Dicke model of 50 qubits with a direct dipole coupling

N = 50 qubits with Pauli matrices X, Y, Z couple to an untruncated mode through q = a + a† and y = ΣXᵢ/√N. In units of a's quantum,
H = a†a + ΣZᵢ + 0.4qy + 0.25y².
Enclose the ground energy E over all spin sectors, and ⟨q²⟩.

Bounds and percentage ranges are rounded outwards (lower ends down, upper ends up). Gaps and percentage errors come from the printed numbers.

With |A|² = A†A, a†a = |a − a†|²/4 + q²/4 − 1/2, so the commuting coordinates x = (q, y) have the potential xᵀKx/4, with K = [1, 0.8; 0.8, 1]. The qubits' splitting is Δ = 2. If their total spin were an oscillator (Holstein–Primakoff), the squared frequencies would be the eigenvalues of diag(1, 2)(K + diag(0, 2)), so z² − 7z + 4.72 = 0 and z ≈ 0.756, 6.24. The unrounded roots estimate E as (Σ√z − 3)/2 − 50 ≈ −49.815875. A product state with ⟨X⟩ = 0, and each mode in its best Gaussian state, gives E ≤ −49.750000. Ritz's method on 3321 permutation-symmetric states about it gives E ≤ −49.815713, a gain of C ≈ 0.0657.

From below, subtract |A|²/4 for one operator A on each mode and each qubit, as if the ground state were a Gaussian in x.
For a: A = (a − a†) + 0.941q + 0.238y. Its commutator leaves (0.941 − 1)/2 = −0.0295.
For a qubit: A = −icY + 1.409(X − y/√50) + (0.336q + 1.711y)/√50. Its own X has the weight 1.409 + (1.711 − 1.409)/50 = 1.41504, so c = 2/1.41504 ≈ 1.41338761 makes the commutator supply Z. In the sum over the group, Σ(X − y/√N)² = N − y² and its cross terms cancel, so the group costs 50(c² + 1.409²)/4 ≤ 49.78682.
Let W's rows be the linear forms in x that end each A. What is left of K is
K + diag(0, 1.409²) − WᵀW = [0.001623, 0.001146; 0.001146, 0.001116].
That is positive semidefinite, with the nonzero pivots 0.0016, 3.1e-4, so E ≥ −0.0295 − 49.78682 = −49.81632.

With more digits, and with parts of W left out:
restriction | lower bound | gap/C | time
no x in the mode's A (adiabatic) | −50.275 | 7.0 | 10 ms
W diagonal | −50.200 | 5.8 | 10 ms
no q in the qubits' A | −49.914 | 1.5 | 20 ms
no y in the mode's A | −49.832 | 0.25 | 20 ms
no restriction | −49.815747 | 5.2e-4 | 20 ms
The oscillator estimate is too low by 0.19% to 0.25% of C.

Re-optimized squares give H + 0.01q² ≥ −49.80471 and H − 0.01q² ≥ −49.827067. Subtracting E ≤ −49.815713 and dividing shows 1.1003 ≤ ⟨q²⟩ ≤ 1.1354 in the ground state, where a's vacuum has 1.

With one thing changed, and C taken afresh in each row:
change | product state's energy (⟨X⟩ = 0) | oscillator estimate | E | gap/C
mode–qubit couplings × 0.25 | −49.7500000 | −49.7776317 | [−49.7773174, −49.7773078] | 3.5e-4
× 0.5 | −49.750000 | −49.784880 | [−49.784601, −49.784587] | 4.0e-4
× 0.75 | −49.750000 | −49.797381 | [−49.797162, −49.797142] | 4.2e-4
× 1.5 | −49.75000 | −49.87729 | [−49.87749, −49.87734] | 0.0012
× 2 | −49.7500 | −50.0104 | [−50.0112, −50.0096] | 0.0062
each N × 4 | −199.7500000 | −199.8158747 | [−199.8158437, −199.8158345] | 1.4e-4
each N × 20 | −999.7500000 | −999.8158747 | [−999.8158720, −999.8158666] | 8.2e-5